13 repelling beads joined by 16 springs

Classical beads a to m move in a plane. Each of the springs ab, ag, bc, cd, ck, de, dj, ef, fg, gh, gm, hi, ij, jk, kl, lm has the energy r²/2, and each of the 78 pairs of beads adds 1/r, r being their distance. Springs can cross. Enclose the lowest energy E₀.

Bounds are rounded outwards (lower ones down, upper ones up), the best c down, and energies in other dimensions up. Unless stated otherwise, gaps come from the printed bounds, and shares of the gap are rounded so that they add up.

For any w > 0, 1/r ≥ m(w) − wr²/2 with m = (3/2)w^(1/3), and equality at w = 1/r³. Giving each pair a weight w leaves Σ m(w) plus a quadratic form in the positions, with the matrix Ω = L − L(w), where L is the springs' graph Laplacian and L(w) that of the weights. So Ω ⪰ 0 proves E₀ ≥ Σ m(w).

Equal weights. The degrees are 2, 2, 3, 3, 2, 2, 4, 2, 2, 3, 3, 2, 2, and det(λ − L) = λ(λ³ − 7λ² + 14λ − 7)²(λ³ − 9λ² + 22λ − 13)². Its lowest nonzero root, 0.753, must cover the eigenvalue 13w of L(w), so w = 0.05792 (rounded down) and E₀ ≥ 45.26.

Paths. There are 16, 24, 32, 6 pairs at graph distances D = 1, 2, 3, 4. Try w = c/D³. By Cauchy–Schwarz a pair's r² is at most D times the sum of r² along a shortest path, so it loads each spring there by c/D², shared equally among such paths. The loads, divided by c, are
ag fg gh gm: 1 + 4/4 + 7/9 + 1/16 = 2.8403
bc de ij kl: 1 + 3/4 + 6/9 + (5/3)/16 = 2.5208
cd ck dj jk: 1 + 3/4 + 5/9 + 2/16 = 2.4306
ab ef hi lm: 1 + 2/4 + 6/9 + (4/3)/16 = 2.25
Loads up to 1 keep Ω ⪰ 0, so c ≈ 0.3521. The unrounded c gives m ≈ 1.0592, 0.5296, 0.3531, 0.2648 and E₀ ≥ 42.54. Testing Ω directly allows c = 0.5094, for 48.11.

Free weights. E is convex in the Gram matrix of the beads, so its minimum in 12 dimensions is easy to find, and its unrounded distances give the best w, here rounded down.
pairs | D | r | w | m | r in 2D
ab ef hi lm | 1 | 1.354 | 0.402 | 1.1070 | 1.07–1.32
ag fg gh gm | 1 | 1.551 | 0.268 | 0.9671 | 1.37–2.21
bc de ij kl | 1 | 1.457 | 0.323 | 1.0292 | 1.30–1.72
cd ck dj jk | 1 | 1.414 | 0.353 | 1.0601 | 1.27–1.45
ac df hj km | 2 | 2.379 | 0.0743 | 0.6306 | 1.90–2.43
af am fh hm | 2 | 2.297 | 0.0824 | 0.6527 | 1.99–3.66
ah fm | 2 | 2.824 | 0.0444 | 0.5312 | 3.58
bd bk ce cl di ej ik jl | 2 | 2.491 | 0.0646 | 0.6019 | 1.76–2.91
bg eg gi gl | 2 | 2.530 | 0.0617 | 0.5927 | 1.52–3.25
cj dk | 2 | 1.945 | 0.135 | 0.7695 | 1.90
ad ak cf cm dh fj hk jm | 3 | 2.963 | 0.0384 | 0.5061 | 1.21–3.75
ae al bf bm eh fi hl im | 3 | 2.931 | 0.0397 | 0.5117 | 1.29–4.05
ai bh em fl | 3 | 3.533 | 0.0226 | 0.4241 | 3.58–4.61
be bl ei il | 3 | 2.950 | 0.0389 | 0.5082 | 2.61–4.01
bj ci dl ek | 3 | 3.075 | 0.0343 | 0.4874 | 2.86–3.59
cg dg gj gk | 3 | 2.781 | 0.0465 | 0.5394 | 1.59–2.88
aj ch dm fk | 4 | 3.339 | 0.0268 | 0.4489 | 2.47–4.11
bi el | 4 | 3.771 | 0.0186 | 0.3974 | 4.36
Ω has the diagonal 0.841, 0.851, 1.448, 1.448, 0.851, 0.841, 2.495, 0.841, 0.851, 1.448, 1.448, 0.851, 0.841, and exact elimination finds only the positive pivots 0.841, 0.426, 0.527, 0.922, 0.478, 0.08, 0.354, 0.343, 0.01, 0.02, 0.005, 0.007. So E₀ ≥ 50.14. Weights of 14 digits (0.01 s) give 50.16, and with the best of 150 descents in 2D,
50.16 ≤ E₀ ≤ 53.92.

Relative to the upper bound, the gap is 16% with equal weights, 21% with paths, 11% with the best c and 7.0% with free weights. The relaxed optimum spans 4 dimensions (numerically), with Σx² = 13.0, 13.0, 12.7, 2.99 along its principal axes. The trial has Σx² = 23.2, 22.3. Of the gap, from unrounded values, 6.8% is the quadratic form Ω, and the tangents lose 93.2%, led by the rows of ae (20.5%), ad (20.1%) and bg (9.4%). The best energies found in 1D (73.26) and in 3D (50.22) obey the same bound.